Bound states of a waveguide junction with three leads

· · · · A · B ·
· · C D E F G ·
· · · · H · I J
↑ · · K L M N ·
O P Q R · ↓ · ·
↓ · S · · · · ·

A to S are unit squares. Each arrow continues its row or column to infinity. With hard walls, bound the eigenvalues λₙ of −∇² below the continuum.

Bounds are rounded outwards (lower ones down, upper ones up). Gaps and binding energies come from the printed numbers.

The leads are 1 wide, so the continuum's edge is π² = 9.869604. Cutting off the leads and separating these pieces, with Neumann conditions on all sides that aren't entirely wall, can only lower any level that lies below the edge:

piece | size | hard on | levels/π²
A, B | 1×1 | left, right, top | too high: 1 + (1/2)² = 5/4
CD | 2×1 | left, bottom, top | too high: (1/4)² + 1 = 17/16
E | 1×1 | no side | 0 + 0 = 0; too high: 0 + 1 = 1
F, P | 1×1 | bottom, top | too high: 0 + 1 = 1
G | 1×1 | right | (1/2)² + 0 = 1/4; too high: (1/2)² + 1 = 5/4
H | 1×1 | left, right | too high: 1 + 0 = 1
IJ | 2×1 | left, right | (1/2)² + 0 = 1/4; too high: 1 + 0 = 1
KLMN | 4×1 | left, right | (1/4)² + 0 = 1/16; (1/2)² + 0 = 1/4; (3/4)² + 0 = 9/16; too high: 1 + 0 = 1
O | 1×1 | left | (1/2)² + 0 = 1/4; too high: (1/2)² + 1 = 5/4
QS | 1×2 | bottom, top | 0 + (1/2)² = 1/4; too high: 0 + 1 = 1
R | 1×1 | right, bottom | (1/2)² + (1/2)² = 1/2; too high: (1/2)² + (3/2)² = 5/2

With nine values below 1, at most nine levels lie there. Hard walls around CDEFG give 26/25, too high to show binding.

Cut each lead off. A hard wall at the cut raises the levels. A Robin wall with the coefficient κ = √(t − ε), where t is that lead's threshold, can only lower any level that lies below the energy ε. With ε at the edge, finite elements (Lehmann–Goerisch from below, Ritz from above) bracket the count:

lead kept, in widths | Robin levels ≥ | hard levels ≤ | count | time
0 | 5.980, 6.140, 6.532, 7.248, 7.613, 8.511, 9.382, 10.59 | 6.476, 7.217, 7.373, 8.022, 8.981, 10.20 | 5 to 7 | 0.8 s
1/2 | 6.437, 6.851, 7.253, 7.441, 7.823, 8.624, 9.429, 10.60 | 6.458, 7.045, 7.278, 7.708, 8.550, 8.840, 9.720, 10.76 | 7 | 0.8 s
3/2 | 6.449, 6.948, 7.265, 7.591, 8.047, 8.679, 9.470, 10.44 | 6.451, 6.956, 7.267, 7.605, 8.097, 8.700, 9.530, 10.65 | 7 | 1.0 s

Putting ε at each level gives the lower bounds below, and trial tails that decay at the rate κ give the upper ones. Binding is the edge minus the upper bound.

n | κ | lower | upper | binding/edge | gap/binding
1 | 1.849 | 6.44978 | 6.44991 | 34.6% | 0.0038%
2 | 1.707 | 6.95168 | 6.95184 | 29.6% | 0.0055%
3 | 1.613 | 7.26601 | 7.26619 | 26.4% | 0.0069%
4 | 1.506 | 7.59810 | 7.59830 | 23.0% | 0.0088%
5 | 1.34 | 8.07133 | 8.07161 | 18.2% | 0.016%
6 | 1.086 | 8.68885 | 8.68950 | 12.0% | 0.055%
7 | 0.6122 | 9.49411 | 9.49456 | 3.80% | 0.12%

So exactly seven levels lie below the edge. The maps give the trial probabilities in percent (uncertified), with the sign of ψ, or ± where both signs matter.

n = 1, with under 1% in the leads:
 ·  ·  ·  ·  6  · <1  ·
 ·  · <1  7 55  8  3  ·
 ·  ·  ·  ·  9  ·  2 <1
 ·  ·  ·  1  5  3  1  ·
<1 <1 <1 <1  ·  ·  ·  ·
 ·  · <1  ·  ·  ·  ·  ·

n = 2, with 5% in the leads:
  ·   ·   ·   ·  −1   ·  <1   ·
  ·   ·  <1  −2 −12  ±1  +3   ·
  ·   ·   ·   ·  ±2   · +12  +2
  ·   ·   ·  +5 +17 +24 +11   ·
 <1  <1  +1  +2   ·   ·   ·   ·
  ·   ·  <1   ·   ·   ·   ·   ·

n = 3, with under 1% in the leads:
  ·   ·   ·   ·  <1   ·  +2   ·
  ·   ·  <1  <1  <1  +4 +22   ·
  ·   ·   ·   ·  −3   · +24  +4
  ·   ·   ·  −7 −12  −2  +3   ·
 −1  −1  −8  −6   ·   ·   ·   ·
  ·   ·  −1   ·   ·   ·   ·   ·

n = 4, with 6% in the leads:
  ·   ·   ·   ·  <1   ·  +1   ·
  ·   ·  <1  <1  <1  +1  +6   ·
  ·   ·   ·   ·  −1   ·  +3  <1
  ·   ·   ·  +1  −4  −7  −1   ·
+14 +11 +30  +9   ·   ·   ·   ·
  ·   ·  +5   ·   ·   ·   ·   ·

n = 5, with 19% in the leads:
  ·   ·   ·   ·  <1   ·  <1   ·
  ·   ·  <1  <1  <1  <1  −2   ·
  ·   ·   ·   ·  <1   ·  <1  <1
  ·   ·   ·  −4  ±1  +4  +1   ·
+43  +8  −8  −8   ·   ·   ·   ·
  ·   ·  −2   ·   ·   ·   ·   ·

n = 6, with 5% in the leads:
  ·   ·   ·   ·  <1   ·  +2   ·
  ·   ·  <1  −1  −2  +3 +13   ·
  ·   ·   ·   ·  +4   ·  ±3  <1
  ·   ·   ·  +9 +17 −10 −12   ·
 +3  ±1 −11  ±1   ·   ·   ·   ·
  ·   ·  −3   ·   ·   ·   ·   ·

n = 7, with 12% in the leads:
  ·   ·   ·   ·  <1   ·  −5   ·
  ·   ·  <1  <1  ±1  −7 −18   ·
  ·   ·   ·   ·  +1   · +20  +6
  ·   ·   ·  +6  ±2 −10  +5   ·
 <1  −1  −3  +2   ·   ·   ·   ·
  ·   ·  −1   ·   ·   ·   ·   ·